Sturmian bounds for H₅⁴⁺ as an uneven chain

Nuclei 1–5, each of charge 1, are fixed on the z axis at 0, 0.8, 2, 3.2 and 4.8. An electron in ℝ³, at distances r₁, …, r₅ from them, has H = −½Δ − 1/r₁ − … − 1/r₅ in atomic units. We enclose its ground energy E.

Bounds are rounded outwards (lower ones down, upper ones up), and the ratios Mv/v up for E's lower bound and down for its upper one. Gaps and percentages of −E come from the printed bounds.

The point group is C∞v, and no two sites are equivalent. The table gives the distances Rᵢⱼ, the potential of the other charges Zⱼ, and ⟨H⟩ (rounded up) in each nucleus's own 1s orbital. Distances, overlaps and matrices are shown rounded, but used unrounded.
site | to 1 | to 2 | to 3 | to 4 | to 5 | Σ Zⱼ/Rᵢⱼ | 1s energy
1 | 0 | 0.8 | 2 | 3.2 | 4.8 | 2.27 | −2.28
2 | 0.8 | 0 | 1.2 | 2.4 | 4 | 2.75 | −2.61
3 | 2 | 1.2 | 0 | 1.2 | 2.8 | 2.52 | −2.65
4 | 3.2 | 2.4 | 1.2 | 0 | 1.6 | 2.19 | −2.44
5 | 4.8 | 4 | 2.8 | 1.6 | 0 | 1.44 | −1.86
Site 3 gives E ≤ −2.65, and merging all 5 units of charge gives E ≥ −12.5.

In the inner product of −½Δ + k²/2, k/rᵢ = Σₙ Pᵢₙ/n, where Pᵢₙ projects on the n² Sturmians of shell n about site i (hydrogen orbitals, all with exponent k). So H ≥ −k²/2 exactly when K = Σ ZᵢPᵢₙ/n is at most k (Birman–Schwinger). Past shell N, replacing 1/n by 1/(N+1) raises K and gives a lower bound on E, while replacing it by 0 gives an upper bound. As Σₙ Pᵢₙ = 1, either leaves a finite matrix.

For N = 1, K ≤ 2.5 + ½Σ ZᵢPᵢ₁, and that sum's nonzero eigenvalues are those of Mᵢⱼ = S(Rᵢⱼ)Zⱼ, with the overlap S(R) = (1+kR)e^(−kR). For a positive v, the top one lies between the least and greatest (Mv)ᵢ/vᵢ (Collatz–Wielandt). At k = 3.2, S(0.8) = 0.275, S(1.2) = 0.104, S(1.6) = 0.037, S(2) = 0.012, S(2.4) = 0.0040, S(2.8) = 0.0013 and the rest are under 0.0005. Here are M and a v:
M | 1 | 2 | 3 | 4 | 5 | v | Mv/v
1 | 1 | 0.275 | 0.012 | <0.001 | <0.001 | 1 | 1.288
2 | 0.275 | 1 | 0.104 | 0.004 | <0.001 | 1 | 1.384
3 | 0.012 | 0.104 | 1 | 0.104 | 0.001 | 1 | 1.222
4 | <0.001 | 0.004 | 0.104 | 1 | 0.037 | 1 | 1.146
5 | <0.001 | <0.001 | 0.001 | 0.037 | 1 | 1 | 1.038
So K ≤ 2.5 + 1.384/2 ≤ 3.2, and E ≥ −5.12.
For the upper bound, K ≥ Σ ZᵢPᵢ₁. At k = 1.8, S(0.8) = 0.578, S(1.2) = 0.364, S(1.6) = 0.218, S(2) = 0.126, S(2.4) = 0.071, S(2.8) = 0.039, S(3.2) = 0.021, S(4) = 0.0061 and S(4.8) = 0.0017. Here are M and a v:
M | 1 | 2 | 3 | 4 | 5 | v | Mv/v
1 | 1 | 0.578 | 0.126 | 0.021 | 0.002 | 14 | 1.841
2 | 0.578 | 1 | 0.364 | 0.071 | 0.006 | 17 | 1.814
3 | 0.126 | 0.364 | 1 | 0.364 | 0.039 | 14 | 1.810
4 | 0.021 | 0.071 | 0.364 | 1 | 0.218 | 9 | 1.806
5 | 0.002 | 0.006 | 0.039 | 0.218 | 1 | 3 | 1.878
So K reaches 1.806 ≥ 1.8, and E ≤ −1.62.

More shells, with k tuned, give these bounds in interval arithmetic. Only functions invariant under C∞v are needed, as the ground state is positive.
N | functions | tail 5/(N+1) | lower | upper | gap/(−E) | time
1 | 5 | 5/2 | −4.98 | −1.64 | 110% | 30 ms
2 | 15 | 5/3 | −3.65 | −2.18 | 49% | 20 ms
3 | 30 | 5/4 | −3.28 | −2.57 | 23% | 20 ms
4 | 50 | 1 | −3.14 | −2.77 | 12% | 30 ms
6 | 105 | 5/7 | −3.055 | −2.955 | 3.3% | 40 ms
8 | 180 | 5/9 | −3.039 | −3.002 | 1.2% | 50 ms
12 | 390 | 5/13 | −3.0313 | −3.0217 | 0.32% | 0.1 s
16 | 680 | 5/17 | −3.0296 | −3.0255 | 0.14% | 0.3 s
20 | 1050 | 5/21 | −3.0290 | −3.0268 | 0.073% | 1.0 s
From N = 12 to 20 the gap falls like N^−2.9. The upper bound passes site 3's −2.65 by N = 4. An uncertified Ritz calculation in 251 Gaussians gives −3.0282.

A cut only misprices the weight beyond it. Here, uncertified, are the N = 20 trial state's weights ⟨Pᵢₙ⟩ in percent, the Gaussians' ⟨1/rᵢ⟩ = −∂E/∂Zᵢ, and the same derivative of the N = 2 lower bound.
site | n=1 | 2 | 3 | 4 | 5 | 6 | 7 | n>7 | ⟨1/rᵢ⟩ | at N=2
1 | 21.6 | 30.3 | 23.8 | 12.7 | 6.0 | 2.4 | 1.1 | 2.1 | 0.826 | 1.52
2 | 51.2 | 26.2 | 15.3 | 3.8 | 1.8 | 0.6 | 0.3 | 0.8 | 1.18 | 1.79
3 | 44.3 | 29.8 | 18.1 | 3.3 | 2.4 | 0.7 | 0.4 | 1.0 | 1.10 | 1.07
4 | 12.2 | 19.9 | 26.2 | 19.8 | 10.4 | 4.2 | 2.4 | 4.9 | 0.651 | 0.786
5 | 0.4 | 2.0 | 7.4 | 16.0 | 21.3 | 19.5 | 12.6 | 20.8 | 0.317 | 0.729
So ⟨−½Δ⟩ ≈ −3.028 + 0.826 + 1.18 + 1.10 + 0.651 + 0.317 ≈ 1.0. Cutting only some sites from 16 shells to 2 drops the lower bound from −3.030 to −3.315 for {5} (9.4% of −E), −3.149 for {4} (3.9%), −3.097 for {1} (2.2%), −3.052 for {3} (0.73%) and −3.049 for {2} (0.63%).

Changing the charge of {2}, at N = 16:
charge | E
0.25 | [−2.3912, −2.3887]
0.5 | [−2.5602, −2.5576]
0.75 | [−2.7670, −2.7641]
1 | [−3.0296, −3.0255]
1.25 | [−3.3565, −3.3500]
1.5 | [−3.745, −3.734]
E is concave in it, with slope −⟨1/r₂⟩. So the chords from 1 to 0.75 and 1.25 prove 1.0 ≤ ⟨1/r₂⟩ ≤ 1.33.